Cutting quinoline into fragments: lower bounds in the Hubbard model

The molecule is C₉H₇N, with the SMILES c1ccc2ncccc2c1. Its 10 heavy atoms, numbered in that order, have one π orbital each, and the 11 bonds are 1–2–…–10, 1–10 and 4–9. The Hamiltonian is H = −t Σ hᵢⱼ + Σ εᵢnᵢ + U Σ nᵢ↑nᵢ↓, where hᵢⱼ = Σσ (c†ᵢσ cⱼσ + h.c.) hops along a bond. Here t = 1 and U = 2, so energies are in units of t. The site energy εᵢ is −0.5 on nitrogen 5, and 0 elsewhere.

We bound E₀, the lowest energy of this finite lattice model with 10 π electrons, using interacting pieces of at most six atoms.

Bounds are rounded outwards (lower ones down, upper ones up, after a tiny safety margin that can shift even round values), unless marked “about”. Gaps and percentages come from the printed numbers.

From above, the best determinant found gives −9.218 and a Lanczos vector of spin 0 over 63,504 determinants gives E₀ ≤ −9.875, with a hopping energy of −13.0. For a lower bound, put xᵢ = nᵢ − 1 and qᵢ = xᵢ²/2. Since Σxᵢ = 0, the on-site terms equal 2Σqᵢ − 0.5x₅ − 0.5, and any multiple μΣxᵢ can be subtracted. If H is cut into pieces, E₀ is at least the sum of their lowest eigenvalues, each taken over all electron numbers N and spins S (Anderson's bound).

Start with the stars (an atom and its neighbours). Each term is shared equally among those of the 10 pieces that contain it. Here μ = 0, which leaves a constant of −0.5. Like pieces share a row.

piece | how many | N, S | energy ≥
−(1/2)(h₁₂ + h₂₃) + (2/3)(q₁ + q₂ + q₃) | 3 | 3, 1/2 | −1.052
−(1/2)(h₁,₁₀ + h₉,₁₀) + (2/3)(q₁ + q₁₀) + (1/2)q₉ | 3 | 3, 1/2 | −1.075
−(1/2)(h₃₄ + h₄₅ + h₄₉) + (2/3)(q₃ + q₅) + (1/2)(q₄ + q₉) − (1/6)x₅ | 1 | 4, 1 | −1.393
−(1/2)(h₄₅ + h₅₆) + (1/2)q₄ + (2/3)(q₅ + q₆) − (1/6)x₅ | 1 | 3, 1/2 | −1.081
−(1/2)(h₄₉ + h₈₉ + h₉,₁₀) + (1/2)(q₄ + q₉) + (2/3)(q₈ + q₁₀) | 1 | 4, 1 | −1.388
−(1/2)(h₅₆ + h₆₇) + (2/3)(q₅ + q₆ + q₇) − (1/6)x₅ | 1 | 3, 1/2 | −1.058

So E₀ ≥ −0.5 − 3×1.052 − 3×1.075 − 1.393 − 1.081 − 1.388 − 1.058 = −11.801. The pieces' ground states disagree: ⟨h₃₄⟩ is 1.10 in {3, 4, 5, 9} but 1.41 in {2, 3, 4} (the trial state has 1.05), and ⟨q₄⟩ is 0.118 in {4, 8, 9, 10} but 0.219 in {3, 4, 5, 9} (the trial state has 0.198). Moving a little of a term to the piece where it contributes the higher energy raises the sum.

The next table tunes the shares, then adds a free-electron piece that spans the whole graph (its minimum is −Σ|one-electron levels|), and then lets overlapping pieces trade terms Sᵢ·Sⱼ, xᵢxⱼ and longer hops that cancel in the sum. Each entry has its own tuned μ.

pieces | how many | atoms in each | equal | tuned | free piece | trades | gap/hopping energy | seconds
bonds | 11 | 2 | −18.086 | −18.065 | −12.930 | −12.930 | 24% | 2.1
stars | 10 | 3–4 | −11.794 | −11.048 | −11.016 | −10.996 | 8.6% | 3.0
connected triples | 14 | 3 | −12.508 | −11.879 | −11.292 | −11.260 | 11% | 5.3
hexagons | 2 | 6 | −10.966 | −10.962 | −10.593 | −10.434 | 4.3% | 4.8
connected sets of four | 20 | 4 | −12.732 | −10.907 | −10.870 | −10.329 | 3.5% | 20
bonds with all their neighbours | 11 | 4–6 | −11.886 | −10.860 | −10.823 | −10.198 | 2.5% | 22

For the bonds with all their neighbours, the three steps remove 51%, 2% and 31% of the equal shares' gap. The connected sets of four end above the hexagons, although the latter have up to six atoms. Without the free piece, the tuned bonds do worse than simply dropping U, which gives about −14.24.

Here is a whole certificate on the hexagons, with the shares from the column “trades” rounded. Here μ = −0.1, which leaves a constant of −0.5. A piece's slack is its mean in the trial state less its bound.

piece | copies | N, S | energy ≥ | slack
−(h₁₂ + h₁,₁₀ + h₂₃) − 0.2(h₁₄ + h₂₉ + h₄₉) − 0.6(h₃₄ + h₉,₁₀) + 2(q₁ + q₂ + q₃ + q₁₀) + q₄ + q₉ + 0.1(x₁ + x₂ + x₃ + x₄ + x₉ + x₁₀) | 1 | 6, 0 | −3.563 | 0.217
−0.6(h₄₅ + h₈₉) − 0.2(h₄₇ + h₄₉ + h₆₉) − (h₅₆ + h₆₇ + h₇₈) + q₄ + q₉ + 2(q₅ + q₆ + q₇ + q₈) − 0.4x₅ + 0.1(x₆ + x₇ + x₈) | 1 | 6, 0 | −3.589 | 0.219
0.2(h₁₄ + h₂₉ + h₄₇ + h₆₉) − 0.4(h₃₄ + h₄₅ + h₈₉ + h₉,₁₀) − 0.6h₄₉ | 1 | free | −2.801 | 0.141

So E₀ ≥ −0.5 − 3.563 − 3.589 − 2.801 = −10.453. The slacks add up to 0.577, which is this certificate's gap up to rounding, and 38% of that lies in the piece on {4, 5, 6, 7, 8, 9}. The best entry in the table of all the cuts gives −10.198 ≤ E₀ ≤ −9.875.